A sum of squares for a periodic Anderson model on an infinite decorated chain of three sites per cell

The operator cᵢσ removes an electron of spin σ, with nᵢσ = c†ᵢσcᵢσ and nᵢ = nᵢ↑ + nᵢ↓. Summing over both spins, over sites 1, 2 and 3 and over the bonds 1–2, 1–5, 2–3, 2–5, h = −Σ t(c†ᵢσcⱼσ + h.c.) + Σ U nᵢ↑nᵢ↓ + Σ ε nᵢ. The number of particles is free. H is the sum of h over all shifts of the site numbers by multiples of 3. Enclose the ground-state energy per cell, e₀, for
  (a) t = 3 on 2–3 and 2 elsewhere; U = 8 on site 2 and 0 elsewhere; ε = −2 on site 2 and 0 elsewhere
  (b) t = 2 on 1–2, 2–3 and 1 elsewhere; U = 6 on site 2 and 0 elsewhere; ε = −4 on site 2 and 0 elsewhere

Bounds are rounded outwards (lower ones down, upper ones up). Percentages come from the rounded numbers as printed.

(a) The aim is to write the energy as a constant plus squares A†A, whose means cannot be negative. H is unchanged by complex conjugation, ↑ ↔ ↓ and shifts. Average the ground state over the group that these generate, and write ≃ between operators that then have equal means. Then h ≃ −4n₂↑ − 8c†₁↑c₂↑ − 8c†₁↑c₅↑ − 12c†₂↑c₃↑ − 8c†₂↑c₅↑ + 8n₂↑n₂↓. Take
  A₁ = 2c₁↑ + 2c₂↑ + 2c₄↑ − 5c₅↑ + 3c₆↑ − 2n₅↓c₅↑
    A₁†A₁ = 4n₁↑ + 4n₂↑ + 4n₄↑ + 25n₅↑ + 9n₆↑ + 24n₅↑n₅↓ + (4c†₁↑c₂↑ + 4c†₁↑c₄↑ − 10c†₁↑c₅↑ + 6c†₁↑c₆↑ + 4c†₂↑c₄↑ − 10c†₂↑c₅↑ + 6c†₂↑c₆↑ − 10c†₄↑c₅↑ + 6c†₄↑c₆↑ − 15c†₅↑c₆↑ − 4n₅↓c†₁↑c₅↑ − 4n₅↓c†₂↑c₅↑ − 4n₅↓c†₄↑c₅↑ − 6n₅↓c†₅↑c₆↑ + h.c.) ≃ 8n₁↑ + 29n₂↑ + 9n₃↑ − 12c†₁↑c₂↑ + 12c†₁↑c₃↑ + 8c†₁↑c₄↑ − 20c†₁↑c₅↑ + 12c†₁↑c₆↑ − 30c†₂↑c₃↑ + 8c†₂↑c₄↑ − 20c†₂↑c₅↑ + 12c†₂↑c₆↑ + 24n₂↑n₂↓ − 8n₂↑c†₁↓c₂↓ − 12n₂↑c†₂↓c₃↓ − 8n₅↑c†₁↓c₅↓ − 8n₅↑c†₂↓c₅↓
  A₂ = 6c†₁↑ + 6c†₂↑ + 6c†₄↑ + 17c†₅↑ + 9c†₆↑ − 6n₅↓c†₅↑
    A₂†A₂ = 478 − 36n₁↑ − 36n₂↑ − 36n₄↑ − 289n₅↑ − 168n₅↓ − 81n₆↑ + 168n₅↑n₅↓ − (36c†₁↑c₂↑ + 36c†₁↑c₄↑ + 102c†₁↑c₅↑ + 54c†₁↑c₆↑ + 36c†₂↑c₄↑ + 102c†₂↑c₅↑ + 54c†₂↑c₆↑ + 102c†₄↑c₅↑ + 54c†₄↑c₆↑ + 153c†₅↑c₆↑ − 36n₅↓c†₁↑c₅↑ − 36n₅↓c†₂↑c₅↑ − 36n₅↓c†₄↑c₅↑ − 54n₅↓c†₅↑c₆↑ + h.c.) ≃ 478 − 72n₁↑ − 493n₂↑ − 81n₃↑ − 276c†₁↑c₂↑ − 108c†₁↑c₃↑ − 72c†₁↑c₄↑ − 204c†₁↑c₅↑ − 108c†₁↑c₆↑ − 306c†₂↑c₃↑ − 72c†₂↑c₄↑ − 204c†₂↑c₅↑ − 108c†₂↑c₆↑ + 168n₂↑n₂↓ + 72n₂↑c†₁↓c₂↓ + 108n₂↑c†₂↓c₃↓ + 72n₅↑c†₁↓c₅↓ + 72n₅↑c†₂↓c₅↓
Let W = 9A₁†A₁ + A₂†A₂, and compare it with the energy term by term:
operator | coefficient in W | in 48h
c†₁↑c₂↑ | 9·(−12) − 276 = −384 | −384
c†₁↑c₅↑ | 9·(−20) − 204 = −384 | −384
c†₂↑c₃↑ | 9·(−30) − 306 = −576 | −576
c†₂↑c₅↑ | 9·(−20) − 204 = −384 | −384
n₂↑n₂↓ | 9·24 + 168 = 384 | 384
n₂↑ | 9·29 − 493 = −232 | −192
n₁↑ | 9·8 − 72 = 0 | 0
c†₁↑c₄↑ | 9·8 − 72 = 0 | 0
c†₁↑c₆↑ | 9·12 − 108 = 0 | 0
n₅↑c†₁↓c₅↓ | 9·(−8) + 72 = 0 | 0
c†₂↑c₄↑ | 9·8 − 72 = 0 | 0
c†₂↑c₆↑ | 9·12 − 108 = 0 | 0
n₅↑c†₂↓c₅↓ | 9·(−8) + 72 = 0 | 0
c†₁↑c₃↑ | 9·12 − 108 = 0 | 0
n₂↑c†₁↓c₂↓ | 9·(−8) + 72 = 0 | 0
n₃↑ | 9·9 − 81 = 0 | 0
n₂↑c†₂↓c₃↓ | 9·(−12) + 108 = 0 | 0
1 | 478 | 0
So 48h ≃ W − 478 + 40n₂↑. As ⟨W⟩ ≥ 0 and products of n's have means in [0, 1] and the other terms in [−½, ½], e₀ ≥ −239/24 ≥ −9.9584.

For an upper bound, take the state (unnormalized; a ket lists its sites' occupations 0, ↑, ↓ or 2, and its own creation operators stand in the order of those sites, ↑ before ↓), repeated every three sites:
  3|220⟩ + 6|2↑↓⟩ − 6|2↓↑⟩ + 7|202⟩ − 2|↑2↓⟩ + 4|↑↓2⟩ + 2|↓2↑⟩ − 4|↓↑2⟩ + |022⟩ on sites 1, 5 and 6, with ⟨c†₁↑c₅↑⟩ = ⟨c†₁↓c₅↓⟩ = 44/171, ⟨c†₅↑c₆↑⟩ = ⟨c†₅↓c₆↓⟩ = 68/171, ⟨n₅↑n₅↓⟩ = 2/19, ⟨n₅↑⟩ = ⟨n₅↓⟩ = 70/171
The blocks are created one after another. Between two of them, hopping has mean 0, and densities are independent. This gives −8·(44/171) − 12·(68/171) = −1168/171 from the hopping, 8·(2/19) = 16/19 from the interaction and −4·(70/171) = −280/171 from the site terms. So ⟨h⟩ = −1304/171 ≤ −7.6257.

Hence −9.9584 ≤ e₀ ≤ −7.6257, a gap of 34% of the energy that the trial state gains by hopping (6.830). A ring of 6 sites gives −9.415 (uncertified).

(b) Average as before. Then h ≃ −8n₂↑ − 8c†₁↑c₂↑ − 4c†₁↑c₅↑ − 8c†₂↑c₃↑ − 4c†₂↑c₅↑ + 6n₂↑n₂↓. Take
  A₁ = 2c₁↑ + 2c₂↑ + 4c₄↑ − 5c₅↑ + 4c₆↑ − 3n₅↓c₅↑
    A₁†A₁ = 4n₁↑ + 4n₂↑ + 16n₄↑ + 25n₅↑ + 16n₆↑ + 39n₅↑n₅↓ + (4c†₁↑c₂↑ + 8c†₁↑c₄↑ − 10c†₁↑c₅↑ + 8c†₁↑c₆↑ + 8c†₂↑c₄↑ − 10c†₂↑c₅↑ + 8c†₂↑c₆↑ − 20c†₄↑c₅↑ + 16c†₄↑c₆↑ − 20c†₅↑c₆↑ − 6n₅↓c†₁↑c₅↑ − 6n₅↓c†₂↑c₅↑ − 12n₅↓c†₄↑c₅↑ − 12n₅↓c†₅↑c₆↑ + h.c.) ≃ 20n₁↑ + 29n₂↑ + 16n₃↑ − 32c†₁↑c₂↑ + 32c†₁↑c₃↑ + 16c†₁↑c₄↑ − 20c†₁↑c₅↑ + 16c†₁↑c₆↑ − 40c†₂↑c₃↑ + 16c†₂↑c₄↑ − 20c†₂↑c₅↑ + 16c†₂↑c₆↑ + 39n₂↑n₂↓ − 24n₂↑c†₁↓c₂↓ − 24n₂↑c†₂↓c₃↓ − 12n₅↑c†₁↓c₅↓ − 12n₅↑c†₂↓c₅↓
  A₂ = 2c†₁↑ + 2c†₂↑ + 4c†₄↑ + 10c†₅↑ + 4c†₆↑ − 3n₅↓c†₅↑
    A₂†A₂ = 140 − 4n₁↑ − 4n₂↑ − 16n₄↑ − 100n₅↑ − 51n₅↓ − 16n₆↑ + 51n₅↑n₅↓ − (4c†₁↑c₂↑ + 8c†₁↑c₄↑ + 20c†₁↑c₅↑ + 8c†₁↑c₆↑ + 8c†₂↑c₄↑ + 20c†₂↑c₅↑ + 8c†₂↑c₆↑ + 40c†₄↑c₅↑ + 16c†₄↑c₆↑ + 40c†₅↑c₆↑ − 6n₅↓c†₁↑c₅↑ − 6n₅↓c†₂↑c₅↑ − 12n₅↓c†₄↑c₅↑ − 12n₅↓c†₅↑c₆↑ + h.c.) ≃ 140 − 20n₁↑ − 155n₂↑ − 16n₃↑ − 88c†₁↑c₂↑ − 32c†₁↑c₃↑ − 16c†₁↑c₄↑ − 40c†₁↑c₅↑ − 16c†₁↑c₆↑ − 80c†₂↑c₃↑ − 16c†₂↑c₄↑ − 40c†₂↑c₅↑ − 16c†₂↑c₆↑ + 51n₂↑n₂↓ + 24n₂↑c†₁↓c₂↓ + 24n₂↑c†₂↓c₃↓ + 12n₅↑c†₁↓c₅↓ + 12n₅↑c†₂↓c₅↓
Let W = A₁†A₁ + A₂†A₂:
operator | in W | in 15h
c†₁↑c₂↑ | −32 − 88 = −120 | −120
c†₁↑c₅↑ | −20 − 40 = −60 | −60
c†₂↑c₃↑ | −40 − 80 = −120 | −120
c†₂↑c₅↑ | −20 − 40 = −60 | −60
n₂↑n₂↓ | 39 + 51 = 90 | 90
n₂↑ | 29 − 155 = −126 | −120
n₁↑ | 20 − 20 = 0 | 0
c†₁↑c₄↑ | 16 − 16 = 0 | 0
c†₁↑c₆↑ | 16 − 16 = 0 | 0
n₅↑c†₁↓c₅↓ | −12 + 12 = 0 | 0
c†₂↑c₄↑ | 16 − 16 = 0 | 0
c†₂↑c₆↑ | 16 − 16 = 0 | 0
n₅↑c†₂↓c₅↓ | −12 + 12 = 0 | 0
c†₁↑c₃↑ | 32 − 32 = 0 | 0
n₂↑c†₁↓c₂↓ | −24 + 24 = 0 | 0
n₃↑ | 16 − 16 = 0 | 0
n₂↑c†₂↓c₃↓ | −24 + 24 = 0 | 0
1 | 140 | 0
So 15h ≃ W − 140 + 6n₂↑. Thus e₀ ≥ −28/3 ≥ −9.3334.

For an upper bound, take the state, repeated every three sites:
  2|200⟩ + 4|↑↓0⟩ + 2|↑0↓⟩ − 4|↓↑0⟩ − 2|↓0↑⟩ + 5|020⟩ + 4|0↑↓⟩ − 4|0↓↑⟩ + 2|002⟩ on sites 1, 2 and 3, with ⟨c†₁↑c₂↑⟩ = ⟨c†₁↓c₂↓⟩ = ⟨c†₂↑c₃↑⟩ = ⟨c†₂↓c₃↓⟩ = 12/35, ⟨n₂↑n₂↓⟩ = 5/21, ⟨n₂↑⟩ = ⟨n₂↓⟩ = 19/35
This gives −16·(12/35) = −192/35 from the hopping, 6·(5/21) = 10/7 from the interaction and −8·(19/35) = −152/35 from the site terms. So ⟨h⟩ = −42/5 = −8.4.

Hence −9.3334 ≤ e₀ ≤ −8.4, a gap of 17% of the energy that the trial state gains by hopping (5.486). A ring of 6 sites gives −8.859.